Adding strictly correlated electrons to 8 sites of a triangular lattice

A finite lattice model has any number of electrons, at most one per site. Along two unit vectors at 60°, the sites are A (2,0), B (3,0), C (0,1), D (1,1), E (2,1), F (3,1), G (0,2), H (1,2):

     A B
  C D E F
   G H

The softened Coulomb pair energy 500/√(r² + 4) is rounded to w = 224, 189, 177, 151, 139 at squared distances r² = 1, 3, 4, 7, 9. For 0 ≤ x ≤ 0.9 the mean occupations are ρ = A 0.6, B 0.1 + x, C x, D 0.9, E 0.9, F x, G 0.1 + x, H 0.6. A plan is a mixture of configurations (lists of occupied sites) with these means, and V(x) is the least mean repulsion of any plan.

The pair energies are
    B   C   D   E   F   G   H
A 224 189 224 224 189 177 189
B     151 189 224 224 151 177
C         224 177 139 224 189
D             224 177 224 224
E                 224 189 224
F                     151 189
G                         224

Lower bounds. For a potential u on the sites, let c be the least of repulsion minus summed u over the 256 configurations. Averaging over a plan gives V(x) ≥ c + Σ u_i ρ_i(x), a line of slope u_B + u_C + u_F + u_G. Each u below is optimal at the stated x, and a configuration that attains c is in brackets.
1. At x = 0, u = (637, 579, 555, 672, 672, 555, 587, 637) has c = 1192 − 2501 = −1309 (ACEH) and Σuρ = 2090.6 + 2276x, so V ≥ 781.6 + 2276x.
2. At x = 0.9, u = (1227, 1177, 1116, 1297, 1297, 1142, 1163, 1227) has c = 4119 − 8419 = −4300 (ABCDEFG) and Σuρ = 4041 + 4598x, so V ≥ −259 + 4598x.
3. Lines 1 and 2 cross at x ≈ 0.45, where u = (837, 779, 752, 872, 872, 744, 787, 837) has c = 1968 − 4077 = −2109 (ABCEH) and Σuρ = 2730.6 + 3062x, so V ≥ 621.6 + 3062x.
4. Lines 1 and 3 cross at x ≈ 0.20, where u = (811, 753, 741, 858, 858, 741, 765, 815) has c = 1933 − 3966 = −2033 (ACDFH) and Σuρ = 2671.8 + 3000x, so V ≥ 638.8 + 3000x.
5. Lines 2 and 3 cross at x ≈ 0.57, where u = (1038, 988, 939, 1094, 1108, 953, 986, 1050) has c = 2933 − 6109 = −3176 (ABCEGH) and Σuρ = 3432 + 3866x, so V ≥ 256 + 3866x.
6. Lines 1 and 4 cross at x ≈ 0.20, where u = (637, 579, 563, 680, 684, 567, 587, 637) has c = 1192 − 2521 = −1329 (ACEH) and Σuρ = 2108.6 + 2296x, so V ≥ 779.6 + 2296x.
7. Lines 3 and 4 cross at x ≈ 0.28, where u = (814, 756, 752, 872, 872, 744, 776, 826) has c = 1933 − 4008 = −2075 (ACDFH) and Σuρ = 2706.8 + 3028x, so V ≥ 631.8 + 3028x.
8. Lines 3 and 5 cross at x ≈ 0.45, where u = (1038, 965, 927, 1073, 1073, 930, 962, 1038) has c = 2898 − 5971 = −3073 (ABCDFH) and Σuρ = 3369.7 + 3784x, so V ≥ 296.7 + 3784x.
9. Lines 2 and 5 cross at x ≈ 0.70, where u = (1215, 1151, 1116, 1271, 1271, 1116, 1163, 1213) has c = 4049 − 8245 = −4196 (ABCDFGH) and Σuρ = 3976 + 4546x, so V ≥ −220 + 4546x.
10. Lines 5 and 8 cross at x ≈ 0.50, where u = (1041, 968, 930, 1076, 1076, 930, 965, 1038) has c = 2898 − 5983 = −3085 (ABCDFH) and Σuρ = 3377.5 + 3793x, so V ≥ 292.5 + 3793x.

Upper bounds. At both ends, and wherever the highest line changes, a plan attains it:
x = 0: 0.3 ADE + 0.3 DEH + 0.1 ADEH + 0.1 ADH + 0.1 AEH + 0.1 BDEG costs 0.3·672 + 0.3·672 + 0.1·1309 + 0.1·637 + 0.1·637 + 0.1·1201 = 781.6.
Lines 1 and 6, x = 2/20 = 0.1: 0.2 ADE + 0.2 ADEH + 0.2 BDEG + 0.2 DEH + 0.1 ACEH + 0.1 ADFH costs 0.2·672 + 0.2·1309 + 0.2·1201 + 0.2·672 + 0.1·1192 + 0.1·1192 = 1009.2.
Lines 6 and 4, x = 140.8/704 = 0.2: 0.4 ADEH + 0.3 BDEG + 0.1 ACEH + 0.1 ADFH + 0.1 CDEF costs 0.4·1309 + 0.3·1201 + 0.1·1192 + 0.1·1192 + 0.1·1165 = 1238.8.
Lines 4 and 7, x = 7/28 = 0.25: 0.4 ADEH + 0.35 BDEG + 0.1 ACDFH + 0.1 ACEFH + 0.05 CDEF costs 0.4·1309 + 0.35·1201 + 0.1·1933 + 0.1·1933 + 0.05·1165 = 1388.8.
Lines 7 and 3, x = 10.2/34 = 0.3: 0.3 ADEH + 0.3 BDEG + 0.1 ACDFH + 0.1 ACEFH + 0.1 ADEFG + 0.1 BCDEH costs 0.3·1309 + 0.3·1201 + 0.1·1933 + 0.1·1933 + 0.1·2003 + 0.1·2003 = 1540.2.
Lines 3 and 8, x = 324.9/722 = 0.45: 0.4 ADEFG + 0.4 BCDEH + 0.05 ABCEH + 0.05 ABDGH + 0.05 ABEGH + 0.05 ADFGH costs 0.4·2003 + 0.4·2003 + 0.05·1968 + 0.05·2003 + 0.05·2003 + 0.05·1968 = 1999.5.
Lines 8 and 10, x = 4.2/9 = 7/15: 0.4 ADEFG + 0.4 BCDEH + 1/15 ABDGH + 1/15 ABEGH + 1/30 ABCFGH + 1/30 ACDEFH costs 0.4·2003 + 0.4·2003 + (1/15)·2003 + (1/15)·2003 + (1/30)·2787 + (1/30)·3006 = 61877/30.
Lines 10 and 5, x = 36.5/73 = 0.5: 0.4 ADEFG + 0.4 BCDEH + 0.1 ABCEGH + 0.1 ABDFGH costs 0.4·2003 + 0.4·2003 + 0.1·2933 + 0.1·2933 = 2189.
Lines 5 and 9, x = 476/680 = 0.7: 0.4 BCDEFG + 0.2 ABDEGH + 0.2 ACDEFH + 0.1 ABCEGH + 0.1 ABDFGH costs 0.4·2892 + 0.2·3088 + 0.2·3006 + 0.1·2933 + 0.1·2933 = 2962.2.
Lines 9 and 2, x = 39/52 = 0.75: 0.4 BCDEFG + 0.25 ABDEGH + 0.15 ACDEFH + 0.1 ABCDFGH + 0.1 ABCEFGH costs 0.4·2892 + 0.25·3088 + 0.15·3006 + 0.1·4049 + 0.1·4049 = 3189.5.
x = 0.9: 0.3 ABCDEFG + 0.3 BCDEFGH + 0.1 ABCDFGH + 0.1 ABCEFGH + 0.1 ABDEGH + 0.1 BCDEFG costs 0.3·4119 + 0.3·4119 + 0.1·4049 + 0.1·4049 + 0.1·3088 + 0.1·2892 = 3879.2.
Mixing neighbouring plans attains it in between, so V is exact throughout. Its greatest sag below its end-to-end chord is 330.9, and relative to that the largest gap was 58% with 2 lines, 29% with 3 or 4, 1.0% with 5 to 7, 0.73% with 8 and 0.081% with 9.

At a kink two potentials are optimal, so their difference stops a combination of counts n from fluctuating:
x | slope | in every optimal plan
0.1 | 2276 → 2296 | 3n(EF) + 2n(CD) = 5
0.2 | 2296 → 3000 | 89n(CDGH) + 87n(ABEF) = 352
0.25 | 3000 → 3028 | 14n(DE) + 11n(CGH) + 3n(ABF) = 42, and also n(ABDEF) = 3
0.3 | 3028 → 3062 | 23n(AB) + 11n(GH) = 34
0.45 | 3062 → 3784 | 201n(ADEH) + 186n(BF) + 175n(CG) = 964, and also n(BF) = 1
7/15 | 3784 → 3793 | n(ABCDEG) = 4
0.5 | 3793 → 3866 | 32n(E) + 23n(F) + 21n(G) + 20n(B) + 18n(D) + 12n(H) + 9n(C) − 3n(A) = 91, and also n(BEF) = 2
0.7 | 3866 → 4546 | 177n(ACDG) + 163n(BEFH) = 1020
0.75 | 4546 → 4598 | 13n(BDEF) + 7n(H) + 6n(A) = 52, and also n(ABDEF) = 4
For any bias b between 3062 and 3784, V(x) − bx is least at x = 0.45. Of the slope's overall rise of 2322, the kinks where the total number is sharp carry 704 at x = 0.2 (four electrons), 722 at x = 0.45 (five electrons) and 680 at x = 0.7 (six electrons).